Frustrating spins 3/2 on a centred wheel with 6 spokes

All 7 sites have spin s = 3/2. H = Σ J Sᵢ·Sⱼ over 12 bonds:
J = 4 on 2–7, 4–7, 6–7
J = 1 on 1–2, 1–6, 2–3, 3–4, 4–5, 5–6
J = x on 1–7, 3–7, 5–7
As x rises from 0, bound the first point x* at which the ground state's total spin changes.

Bounds are rounded outwards (lower ones down, upper ones up), and the intercepts and slopes of the states' lines are rounded up. Percentages come from the printed bounds.

Write H = A + xB. For x ≤ 0, Lieb–Mattis applies to the sublattices {1,3,5,7} and {2,4,6}, of spins 4×3/2 = 6 and 3×3/2 = 9/2, so S = 3/2. Let E be the lowest energy with S = 3/2, and F that of the other 10 sectors. Certified diagonalization (0.1 s) gives, at x = 0:
S | multiplets | energy ≥ | slope ⟨B⟩ ≤
1/2 | 210 | −45.960 | 5.059
3/2 | 364 | −48.624 | 6.370
5/2 | 426 | −46.401 | 5.810
7/2 | 400 | −43.279 | 4.987
9/2 | 315 | −39.245 | 3.851
The 6 sectors left out have energy ≥ −34.273.

Split B into solvable pieces, with S(…) summing spins:
  S₇·S(1,3,5) ≥ −(3/2)×(9/2 + 1) = −8.25
So B ≥ −8.25. By Weyl, F ≥ −46.401 − 8.25x while E's state at x = 0 gives E ≤ −48.623 + 6.37x, so x* ≥ 2.222/14.62 ≥ 0.151.

E and F are concave, so they lie above their chords and below their states' lines ⟨A⟩ + x⟨B⟩. The spin holds while one of E's lines is under F's chords, and has changed once one of F's lines is under E's chords. A coarse scan first finds the spin changed at x = 2, so start there.
x = 2: E ≥ −37.215 with line −45.337 + 4.062x, and F ≥ −37.591 (S = 5/2) with line −41.263 + 1.837x.
  −48.623 + 6.37x minus F's chord is −2.222 at 0 and 1.708 at 2, so x* ≥ 2×2.222/3.93 ≥ 1.13.
  −41.263 + 1.837x minus E's chord is 7.361 at 0 and −0.374 at 2, so x* ≤ 2×7.361/7.735 ≤ 1.91.
x = 1.5: E ≥ −39.603 with line −47.601 + 5.333x, and F ≥ −38.956 (S = 5/2) with line −44.277 + 3.549x.
  [0, 1.5] is safe: at worst, at 1.5, −39.601 < −38.956.
  −47.601 + 5.333x minus F's chord is −0.6455 at 1.5 and 0.656 at 2, so x* ≥ 1.5 + 0.5×0.6455/1.3015 ≥ 1.74.
  −41.263 + 1.837x minus E's chord is 1.0955 at 1.5 and −0.374 at 2, so x* ≤ 1.5 + 0.5×1.0955/1.4695 ≤ 1.88.
x = 1.8: E ≥ −38.092 with line −46.526 + 4.686x, and F ≥ −38.033 (S = 5/2) with line −42.665 + 2.574x.
  [1.5, 1.8] is safe: at worst, at 1.8, −38.091 < −38.033.
  −46.526 + 4.686x minus F's chord is −0.0582 at 1.8 and 0.437 at 2, so x* ≥ 1.8 + 0.2×0.0582/0.4952 ≥ 1.8235.
  −42.665 + 2.574x minus E's chord is 0.0602 at 1.8 and −0.302 at 2, so x* ≤ 1.8 + 0.2×0.0602/0.3622 ≤ 1.8333.
x = 1.84: E ≥ −37.9067 with line −46.3239 + 4.5746x, and F ≥ −37.9323 (S = 5/2) with line −42.4044 + 2.4306x.
  −46.3239 + 4.5746x minus F's chord is −0.05662 at 1.8 and 0.025664 at 1.84, so x* ≥ 1.8 + 0.04×0.05662/0.082284 ≥ 1.8275.
  −42.4044 + 2.4306x minus E's chord is 0.06268 at 1.8 and −0.025396 at 1.84, so x* ≤ 1.8 + 0.04×0.06268/0.088076 ≤ 1.8285.

So 1.8275 ≤ x* ≤ 1.8285. The width is 0.055% of the lower end, and Weyl's bound reached 8.3% of that end. To first order in x, S = 1/2 would cross at (−45.96 + 48.624)/(6.37 − 5.059) ≈ 2.03. Classical spins start to cant near 1.33. Further diagonalization finds a ground state with S = 5/2 at x = 1.84 and 2; S = 11/2 at x = 3; S = 15/2 at x = 5 and 10.